Zero-point isotope shift between ⁹Be¹⁰B⁺ and ⁹Be¹¹B⁺

The ¹Σ⁺ state of ⁹Be¹⁰B⁺, not rotating, is modelled in cm⁻¹ on the whole line by

H = −3.55412 d²/dx² + V, V = 16340y² − 2400y³ + 1500y⁴ − 200y⁵, y = 1 − e⁻ˣ < 1.

Here x = 1(r − 2.219) for a bond length r in Å, and the reduced mass 4.74312 u gives the kinetic coefficient K = 3.55412. V was fitted to CCSD(T)/def2-TZVPP energies from 1.83 to 2.97 Å (rms error 0.8 cm⁻¹ about its unrounded minimum) and made to keep a single well outside that range; the rounded numbers define H.

For ⁹Be¹¹B⁺ (reduced mass 4.95557 u) V is the same and K = 3.40175. With E(K) the lowest eigenvalue, bound Δ = E(3.55412) − E(3.40175), and the rms spread of r in ⁹Be¹⁰B⁺. All claims are about this model, not about experiment.

Bounds, including derived ones and any figure marked "at least", are rounded outwards (lower ones down, upper ones up). Percentages of Δ come from the printed bounds, and ⟨V⟩ is the printed upper bound less the kinetic energy.

Sturm's theorem gives V ≥ 15240y², a Morse curve, so at each K used below

E(K) ≥ √(15240K) − K/4.

This is 231.84 for ⁹Be¹⁰B⁺ and 226.83 for ⁹Be¹¹B⁺. The state exp(−px − be⁻ˣ) has kinetic energy Kp/2. For ⁹Be¹⁰B⁺, p = 67.39 and b = 68 give 119.7561 and ⟨V⟩ ≈ 120.4111, so E ≤ 240.1672, with energy variance 14.95. For ⁹Be¹¹B⁺, p = 68.89 and b = 69.5 give 117.1733 and ⟨V⟩ ≈ 117.8068, so E ≤ 234.9801, with energy variance 13.98. From V ≥ 15200y², the next levels are at least 689.2 and 674.5. Temple's inequality subtracts 14.95/449.03 and 13.98/439.52, leaving the lower bounds 240.1339 and 234.9482.

Subtracting gives −4 ≤ Δ ≤ 14 with the Morse bound, which does not even fix the sign. But H is linear in K, so E(K) is concave, and the slope Δ/0.15237 lies between those of chords reaching a distance h further out on either side, to fictitious masses. Errors in E are then multiplied by 0.15237/h, while curvature costs more as h grows. With h = 2, the Morse formula gives E(5.55412) ≥ 289.54 and E(1.40175) ≥ 145.8, so

(289.54 − 240.1672)/2 ≤ Δ/0.15237 ≤ (234.9801 − 145.8)/2, or 3.7 ≤ Δ ≤ 6.8.

The table repeats this with three grades of bound on E, each also calculated at the fictitious masses. The last multiplies the trial state by a sextic in y (5 ms per mass), which gives [240.1572461, 240.1572465] and [234.9705321, 234.9705325] for the two real ones.

Δ from | Morse | Temple | Temple, 7 functions
subtraction | [−4, 14] | [5.153, 5.219] | [5.1867136, 5.1867144]
h = 2 | [3.7, 6.8] | [4.5, 6.4] | [4.5, 6.4]
h = 0.5 | [2.2, 7.8] | [4.94, 5.47] | [4.96, 5.46]
h = 0.1 | [−8, 18] | [5.04, 5.34] | [5.09, 5.29]
h = 0.03 | [−38, 47] | [4.94, 5.42] | [5.11, 5.26]
h = 0.007 | [−177, 183] | [4.3, 6.0] | [5.12, 5.25]

With the Morse bound, chords at h = 2 narrow the width from 347% of Δ to 60%. With Temple's, subtraction (1.3% of Δ) beats the best chords (5.8%, at h = 0.1). With 7 functions, subtraction (1.5×10⁻⁵% of Δ) beats the best chords (2.5%, at h = 0.007). The table's best ends give 5.1867136 ≤ Δ ≤ 5.1867144 cm⁻¹. The harmonic rule √16340·(√3.55412 − √3.40175) = 5.22229 is too high by at least 0.035; less the Morse term 0.15237/4 it is 5.18420, too low by at least 0.0025.

The slope dE/dK is ⟨−d²/dx²⟩. Chords to K = 3.55412 ± 0.004, with 11 functions, put it between 33.6593 and 33.6785, so Heisenberg's inequality gives Var x ≥ 1/(4·33.6785). In the other direction, the sum rule Σₙ(Eₙ − E₀)|x₀ₙ|² = 3.55412 gives Var x ≤ 3.55412/(E₁ − E₀). From V ≥ 15200y², E₂ ≥ 1139, and Lehmann's method with 10 functions proves E₁ − E₀ ≥ 473.997. Dividing by the scale 1 Å⁻¹, the rms spread of r in ⁹Be¹⁰B⁺ lies in [8.615, 8.660] pm. A grid solution has 8.638 pm, with 0.98% of the sum rule beyond n = 1 (both uncertified). The harmonic value 8.5873 pm is too low by at least 0.027 pm.

Gaps and ratios use the printed bounds unless stated. Intermediate decimals and uncertified values are each rounded from full precision.